Flux 0 or π in the spinless t–V model on a chain with four-rings and five sites per cell

Spinless fermions move on an infinite one-dimensional lattice with sites A, B, C, D and E in each cell. Each cell's bonds, with the far end's cell offset in brackets, are of four types:
  α: A–D, B–D
  β: A–E, B–C(1)
  γ: C–D, D–E(1)
  δ: C–E
Coordination numbers are 2 for A and B, 3 for C and E, and 4 for D.

  H = Σ_bonds [−t T_ij + V n_i n_j],

with T_ij = c†_i c_j + h.c. and n_i = c†_i c_i. Here t = 1 and V = 1. In a second model t has the opposite sign on C–E, in every cell. Which has the lower ground-state energy per site e, at n = 1/10, 1/5, 2/5, 3/5 and 4/5 fermions per site?

Bounds are rounded outwards (lower ones down, upper ones up), and a tiny safety margin can shift even round values. Gaps come from the printed numbers.

Only the product of signs around a ring matters. The mean diagonal element of the k-th power of the matrix −t_ij sums closed walks of k steps. For k = 2 to 6 it is 2.8, 0, 17.2, 0 and 122.8 in the first model, and 2.8, 0, 10.8, 0 and 46 in the second, so rings of four sites tell them apart.

Lower bounds come from Anderson's argument. In a symmetry-averaged state equivalent terms have equal means, so one cell of H − μ Σ n_i has the same mean as any cluster operator h with the same total coefficient for each type of term. That mean is at least the lowest level of h over all particle numbers. The equivalent sites are A ~ B and C ~ E. In the second model the symmetries may change signs of c, so within a type a hopping on a reversed bond counts with a minus sign. The coefficients are optimized on the sites B0 D0 A1 C1 D1 E1, and then on A0 B0 C0 D0 A1 B1 C1 D1 E1 A2 C2 D2 E2, in 4 s a point. Sites are named by position, so B1 is site B of cell 1. Upper bounds are from matrix-product states of bond dimension up to 56. The gap between the two is given relative to the energy that the upper bound gains over uncorrelated sites, filled at random.

For the first model at n = 2/5, with sites numbered from 1 as listed, the coefficients on six sites, at μ = 0.4, round to
  h = −2(T_12 + T_35)/2 − 2(T_14 + T_36)/2 − 2(T_26 + T_45)/2 − T_46 + 2(n_1 n_2 + n_3 n_5)/2 + 2(n_1 n_4 + n_3 n_6)/2 + 2(n_2 n_6 + n_4 n_5)/2 + n_4 n_6 − 0.8(n_1 + n_3)/2 − 0.8(n_4 + n_6)/2 − 0.4(n_2 + n_5)/2.
With 0, 1, 2, … fermions the lowest levels are about 0.00, −2.77, −3.862, −3.862, −2.08, 0.37, 5.00. The proved minimum gives e ≥ [−3.8622 + 0.4 × 2]/5 ≥ −0.6125.

For the second, the coefficients on six sites, at μ = −0.57, round to
  h = −2(T_12 + T_35)/2 − 2(T_14 + T_36)/2 − 2(T_26 + T_45)/2 + T_46 + 2(n_1 n_2 + n_3 n_5)/2 + 2(n_1 n_4 + n_3 n_6)/2 + 2(n_2 n_6 + n_4 n_5)/2 + n_4 n_6 + 1.14(n_1 + n_3)/2 + 1.14(n_4 + n_6)/2 + 0.57(n_2 + n_5)/2.
The levels are about 0.00, −1.28, −2.132, −2.133, 0.70, 4.74, 9.85. The proved minimum gives e ≥ [−2.1330 − 0.57 × 2]/5 = −0.6546. A separate certificate, not shown, has less rounded coefficients, and its own minimum over all particle numbers gives −0.6545.

The table's other lower bounds, including all those on 13 sites, come from separate certificates that are not shown. Unless stated otherwise, what follows uses the better lower bound in each row.
n | model | lower bound, 6 sites | lower bound, 13 sites | upper bound | uncorrelated sites | gap
1/10 | first | −0.2936 | −0.2850 | −0.2796 | 0.0140 | 1.8%
1/10 | second | −0.2304 | −0.2258 | −0.2231 | 0.0140 | 1.1%
1/5 | first | −0.5173 | −0.4844 | −0.4741 | 0.0560 | 1.9%
1/5 | second | −0.4277 | −0.4134 | −0.4123 | 0.0560 | 0.23%
2/5 | first | −0.6125 | −0.5560 | −0.5496 | 0.2240 | 0.83%
2/5 | second | −0.6545 | −0.6103 | −0.6025 | 0.2240 | 0.94%
3/5 | first | −0.3652 | −0.2791 | −0.2638 | 0.5040 | 2.0%
3/5 | second | −0.4557 | −0.3923 | −0.3880 | 0.5040 | 0.48%
4/5 | first | 0.2504 | 0.2729 | 0.2784 | 0.8960 | 0.89%
4/5 | second | 0.3048 | 0.3080 | 0.3081 | 0.8960 | 0.017%

The second energy minus the first lies, at
  n = 1/10: between −0.2258 + 0.2796 = 0.0538 and −0.2231 + 0.2850 = 0.0619, so the first model is lower.
  n = 1/5: between −0.4134 + 0.4741 = 0.0607 and −0.4123 + 0.4844 = 0.0721, so the first model is lower.
  n = 2/5: between −0.6103 + 0.5496 = −0.0607 and −0.6025 + 0.5560 = −0.0465, so the second model is lower.
  n = 3/5: between −0.3923 + 0.2638 = −0.1285 and −0.3880 + 0.2791 = −0.1089, so the second model is lower.
  n = 4/5: between 0.3080 − 0.2784 = 0.0296 and 0.3081 − 0.2729 = 0.0352, so the first model is lower.
The 6-site bounds already decide n = 1/10, 1/5, 3/5 and 4/5. By continuity the two energies cross between n = 1/5 and 2/5, and between n = 3/5 and 4/5.